Density-matrix conditions for a 12-site piece of the triangular lattice in the Hubbard model

The sites, with one orbital each, lie on a triangular grid:

       1
 2   3   4   5   6   7   8
   9      10  11      12

The 17 nearest-neighbour bonds are 2–3–…–8, 10–11, 1–3, 1–4, 2–9, 3–9, 4–10, 5–10, 5–11, 6–11, 7–12 and 8–12. The Hamiltonian is H = −t Σ hᵢⱼ + U Σ nᵢ↑nᵢ↓, where hᵢⱼ = Σσ (c†ᵢσ cⱼσ + h.c.) hops along a bond. Here t = 1 and U = 2, so energies are in units of t.

We bound E₀, the lowest energy of this finite lattice model with eight electrons and any spin, by minimizing ⟨H⟩ under conditions that every two-electron density matrix obeys. The dual solutions are verified in interval arithmetic.

Bounds are rounded outwards (lower ones down, upper ones up). Gaps, gains and their percentages come from the printed numbers.

The one-electron levels are −3.193, −2.412, −2.034, −1.024, −0.225, 0.637, 1 (three times), 1.435, 1.896 and 1.919, so eight free electrons close a shell below a gap of 0.799. The best determinant found gives E₀ ≤ −14.6141 and a Lanczos vector of spin 0 over 245,025 determinants gives E₀ ≤ −15.0846, a correlation energy of 0.4705.

Averaged over spin rotations and the four permutations of the sites that preserve H, the one- and two-electron density matrices have 2967 distinct entries, which fix ⟨H⟩ and are tied by ⟨Σnᵢ⟩ = 8 and ⟨c†c(Σnᵢ − 8)⟩ = 0. Condition D asks for ⟨A†A⟩ ≥ 0 for every combination A of products cc, which gives blocks of 78 singlet and 66 triplet pairs. Alone, it lets all 28 electron pairs take the ground state of two electrons with the one-body terms divided by 7. That energy is at least −0.8333 for a singlet and −0.8009 for a triplet, so E₀ ≥ 28×(−0.8333) = −23.3324. This puts 7.11 electrons in one orbital.

Q does the same for c†c†, and G for c†c less a constant, with 144 charge and 144 spin operators. T1 and T2 ask for ⟨A†A + AA†⟩ ≥ 0 with A made of ccc or of c†cc, in which three-electron terms cancel. Here their terms lie on at most two sites or on one of the 23 connected triples. Symmetry splits the blocks further.

conditions | largest block | seconds | E₀ ≥ | gap/correlation energy
DQ | 57 | 9.8 | −16.112 | 218%
DG | 102 | 16 | −15.1783 | 20%
DQG | 102 | 18 | −15.1497 | 14%
DQG + T1 | 130 | 22 | −15.1417 | 12%
DQG + T2 terms within a bond | 102 | 17 | −15.1491 | 14%
DQG + T2 terms on any two sites | 286 | 25 | −15.1368 | 11%
DQG + T1 + T2 | 400 | 46 | −15.1120 | 5.8%

The optima found violate the missing conditions by these lowest eigenvalues, for A with a unit vector of coefficients over distinct products of spin orbitals.

optimum | Q (singlet, triplet) | G (charge, spin) | T1 (spin ½, 3/2) | T2 (spin ½, 3/2)
D | −2.9, −2.9 | −5.7, −21 | −2.6, −2.2 | −13, −13
DQ | imposed | −0.11, −0.19 | −0.041, −0.014 | −0.20, −0.18
DG | −0.033, ≥ 0 | imposed | −0.010, ≥ 0 | −0.014, −0.0047
DQG | imposed | imposed | −0.0028, ≥ 0 | −0.0050, −0.0029
DQG + T1 | imposed | imposed | imposed | −0.0039, −0.0030

A most violated T2 operator at the DQG optimum has 4%, 65% and 31% of its weight on one, two and three sites. Of the 0.0377 that T1 and T2 gain together, T1 alone brings 21% and T2 within bonds 2%. Taking one block out of DQG lowers its unrounded bound by 0.280 for G's spin block, 0.114 for D's singlets, 0.029 for Q's singlets, 0.016 for G's charge block and 0.006 for D's triplets, and by under 0.001 for Q's triplets. Some of the uncertified optimal moments compare with the symmetry-averaged trial state's as follows.

moment | DQ | DQG | all five | trial state
⟨n₁⟩ | 0.651 | 0.663 | 0.663 | 0.664
⟨n₂⟩ | 0.724 | 0.734 | 0.738 | 0.743
⟨n₃⟩ | 0.740 | 0.737 | 0.732 | 0.732
⟨n₄⟩ | 0.775 | 0.786 | 0.791 | 0.794
⟨n₅⟩ | 0.619 | 0.610 | 0.610 | 0.609
⟨n₁↑n₁↓⟩ | 0.019 | 0.054 | 0.058 | 0.062
⟨n₂↑n₂↓⟩ | 0.033 | 0.081 | 0.084 | 0.086
⟨n₃↑n₃↓⟩ | 0.035 | 0.097 | 0.102 | 0.103
⟨n₄↑n₄↓⟩ | 0.049 | 0.108 | 0.114 | 0.119
⟨n₅↑n₅↓⟩ | 0.015 | 0.063 | 0.066 | 0.068
⟨h₁₃⟩ | 0.858 | 0.871 | 0.867 | 0.865
⟨h₁₄⟩ | 1.241 | 1.249 | 1.260 | 1.274
⟨h₂₃⟩ | 1.023 | 1.028 | 1.030 | 1.031
⟨h₂₉⟩ | 1.384 | 1.395 | 1.405 | 1.416
⟨h₃₄⟩ | 0.760 | 0.782 | 0.782 | 0.781
⟨S₁·S₃⟩ | −0.157 | −0.095 | −0.088 | −0.086
⟨S₁·S₄⟩ | −0.329 | −0.208 | −0.211 | −0.213
⟨S₂·S₃⟩ | −0.222 | −0.125 | −0.122 | −0.120
⟨S₂·S₉⟩ | −0.397 | −0.260 | −0.264 | −0.269
natural occupation 3 | 1.968 | 1.965 | 1.965 | 1.964
natural occupation 4 | 1.862 | 1.887 | 1.909 | 1.934
natural occupation 5 | 0.032 | 0.057 | 0.049 | 0.039
natural occupation 6 | 0.032 | 0.036 | 0.035 | 0.035

As U varies, the first three rungs give these lower bounds.

U | best determinant | trial spin | E₀ ≤ | DQ | DG | DQG | last gap/correlation energy
−4 | −23.152 | 0 | −25.126 | −113.767 | −25.491 | −25.424 | 15%
1 | −15.968 | 0 | −16.091 | −16.499 | −16.115 | −16.108 | 14%
2 | −14.6141 | 0 | −15.0846 | −16.112 | −15.1783 | −15.1497 | 14%
4 | −12.038 | 0 | −13.607 | −15.740 | −13.940 | −13.850 | 15%
8 | −8.885 | 0 | −11.947 | −15.455 | −12.788 | −12.595 | 21%
16 | −7.073 | 0 | −10.595 | −15.268 | −12.036 | −11.717 | 32%